Building the Kantorovich potential of five electrons on 10 sites of a triangular lattice

A finite lattice model has five electrons, at most one per site. Along two unit vectors at 60°, the sites are A (4,0), B (2,1), C (3,1), D (1,2), E (2,2), F (3,2), G (1,3), H (2,3), J (0,4), K (1,4):

      A
   B C
  D E F
   G H
  J K

The Coulomb pair energy 60/r is rounded to w = 60, 35, 30, 23, 20, 17, 15 at squared distances r² = 1, 3, 4, 7, 9, 13, 16. The mean occupations are ρ = A 0.6, B 0.4, C 0.75, D 0.25, E 0.6, F 0.25, G 0.15, H 0.5, J 0.75, K 0.75. A plan is a mixture of configurations (lists of occupied sites) with these means, and V is the least mean repulsion of any plan. No quantum state with these occupations has less.

The pair energies are
   B  C  D  E  F  G  H  J  K
A 35 60 23 30 35 20 23 15 17
B    60 60 60 35 35 30 23 23
C       35 60 60 30 35 20 23
D          60 30 60 35 35 30
E             60 60 60 30 35
F                35 60 23 30
G                   60 60 60
H                      35 60
J                         60

Given any potential u on the sites, call a configuration's repulsion minus its sum of u its net energy. If c is the lowest of the 252 net energies, averaging gives V ≥ c + Σ u_i ρ_i. Start from u = 0. The lowest configuration is ABFJK, so V ≥ c = 35 + 35 + 15 + 17 + 35 + 23 + 23 + 23 + 30 + 60 = 296.

If every lowest configuration has at most k electrons in a set S, but ρ(S) > k, raising u on S by δ gains δ(ρ(S) − k), until a fuller configuration ties. Each step scans many sets for an S with a large gain. It lists the configurations that are lowest, then one that ties with them soonest and its present net energy.
1. S = CEGHK has ρ = 2.75 but gets 1 from ABFJK. ACDHJ has 2 there, at 316, so δ = 20. Now u = (0, 0, 20, 0, 20, 0, 20, 20, 0, 20), c = 276, V ≥ 331.
2. S = BCDEFGHJK has ρ = 4.4 but gets 4 from ABFJK, ACDHJ. CDFJK has 5 there, at 346 − 20 − 20 = 306, so δ = 30. Now u = (0, 30, 50, 30, 50, 30, 50, 50, 30, 50), c = 156, V ≥ 343.
3. S = E has ρ = 0.6 but gets none from ABFJK, ACDHJ, CDFJK. ABEJK has 1 there, at 328 − 30 − 50 − 30 − 50 = 168, so δ = 12. Now u = (0, 30, 50, 30, 62, 30, 50, 50, 30, 50), c = 156, V ≥ 350.2.
4. S = CEFGH has ρ = 2.25 but gets at most 2 from ABEJK, ABFJK, ACDHJ, CDFJK. ACEHJ has 3 there, at 368 − 50 − 62 − 50 − 30 = 176, so δ = 20. Now u = (0, 30, 70, 30, 82, 50, 70, 70, 30, 50), c = 116, V ≥ 355.2.
5. S = ABGK has ρ = 1.9 but gets 1 from ACDHJ, ACEHJ, CDFJK, CEHJK. ACEJK has 2 there, at 350 − 70 − 82 − 30 − 50 = 118, so δ = 2. Now u = (2, 32, 70, 30, 82, 50, 72, 70, 30, 52), c = 114, V ≥ 357.
6. S = BDE has ρ = 1.25 but gets at most 1 from ACDHJ, ACEHJ, ACEJK, ACGHJ, BCGHJ, CDFJK, CEHJK. CDEHJ has 2 there, at 405 − 70 − 30 − 82 − 70 − 30 = 123, so δ = 9. Now u = (2, 41, 70, 39, 91, 50, 72, 70, 30, 52), c = 105, V ≥ 359.25.
7. S = ABDEFHK has ρ = 3.35 but gets at most 3 from ACDHJ, ACEHJ, ACEJK, BCGHJ, CDEHJ, CDFJK, CEHJK. ABEHJ has 4 there, at 341 − 2 − 41 − 91 − 70 − 30 = 107, so δ = 2. Now u = (4, 43, 70, 41, 93, 52, 72, 72, 30, 54), c = 99, V ≥ 359.95.
8. S = ABCFHK has ρ = 3.25 but gets at most 3 from ABEHJ, ACDHJ, ACEHJ, ACEJK, CDEHJ, CDFJK, CEHJK. ABFGK has 4 there, at 325 − 4 − 43 − 52 − 72 − 54 = 100, so δ = 1. Now u = (5, 44, 71, 41, 93, 53, 72, 73, 30, 55), c = 96, V ≥ 360.2.

No set is short now, yet the lowest configurations still can't be mixed into ρ. Maximizing over all potentials at once, a linear program, gives u = (4, 44, 70, 42, 93, 51, 73, 72, 30, 55), c = 98 and V ≥ 360.25. Its lowest configurations do yield a plan, which attains that bound:
probability | configuration | repulsion | sum of u
0.25 | ACEJK | 60 + 30 + 15 + 17 + 60 + 20 + 23 + 30 + 35 + 60 = 350 | 252
0.2 | ABEHJ | 35 + 30 + 23 + 15 + 60 + 30 + 23 + 60 + 30 + 35 = 341 | 243
0.1 | ACDHK | 60 + 23 + 23 + 17 + 35 + 35 + 23 + 35 + 30 + 60 = 341 | 243
0.1 | BCFGK | 60 + 35 + 35 + 23 + 60 + 30 + 23 + 35 + 30 + 60 = 391 | 293
0.1 | CDFJK | 35 + 60 + 20 + 23 + 30 + 35 + 30 + 23 + 30 + 60 = 346 | 248
0.1 | CEHJK | 60 + 35 + 20 + 23 + 60 + 30 + 35 + 35 + 60 + 60 = 418 | 320
0.05 | ABFGK | 35 + 35 + 20 + 17 + 35 + 35 + 23 + 35 + 30 + 60 = 325 | 227
0.05 | BCHJK | 60 + 30 + 23 + 23 + 35 + 20 + 23 + 35 + 60 + 60 = 369 | 271
0.05 | CDEHJ | 35 + 60 + 35 + 20 + 60 + 35 + 35 + 60 + 30 + 35 = 405 | 307
Hence V = 0.25·350 + 0.2·341 + 0.1·341 + 0.1·391 + 0.1·346 + 0.1·418 + 0.05·325 + 0.05·369 + 0.05·405 = 360.25, which is 64.51 below the mean field, Σ_{i<j} w_ij ρ_i ρ_j ≈ 424.76. Relative to that 64.51, the gap was 99.60% initially, 27% after step 2, 7.8% after step 4, 1.6% after step 6 and 0.078% after step 8.

Other starting points would have given:
trial potential | u, rounded | lowest | V ≥ | gap
the Hartree potential Σ_{j≠i} w_ij ρ_j | 130, 181, 174, 183, 205, 199, 228, 192, 137, 157 | ABFGK | 280.1 | 124%
the Fermi–Amaldi potential, 4/5 of Σ_{j≠i} w_ij ρ_j | 104, 144, 139, 146, 164, 159, 183, 154, 110, 125 | ABFGK | 289.6 | 110%
the potential of ρ less the one unit of charge nearest the site (its own first) | 106, 145, 159, 138, 181, 154, 177, 162, 122, 142 | ABFGK | 329 | 48%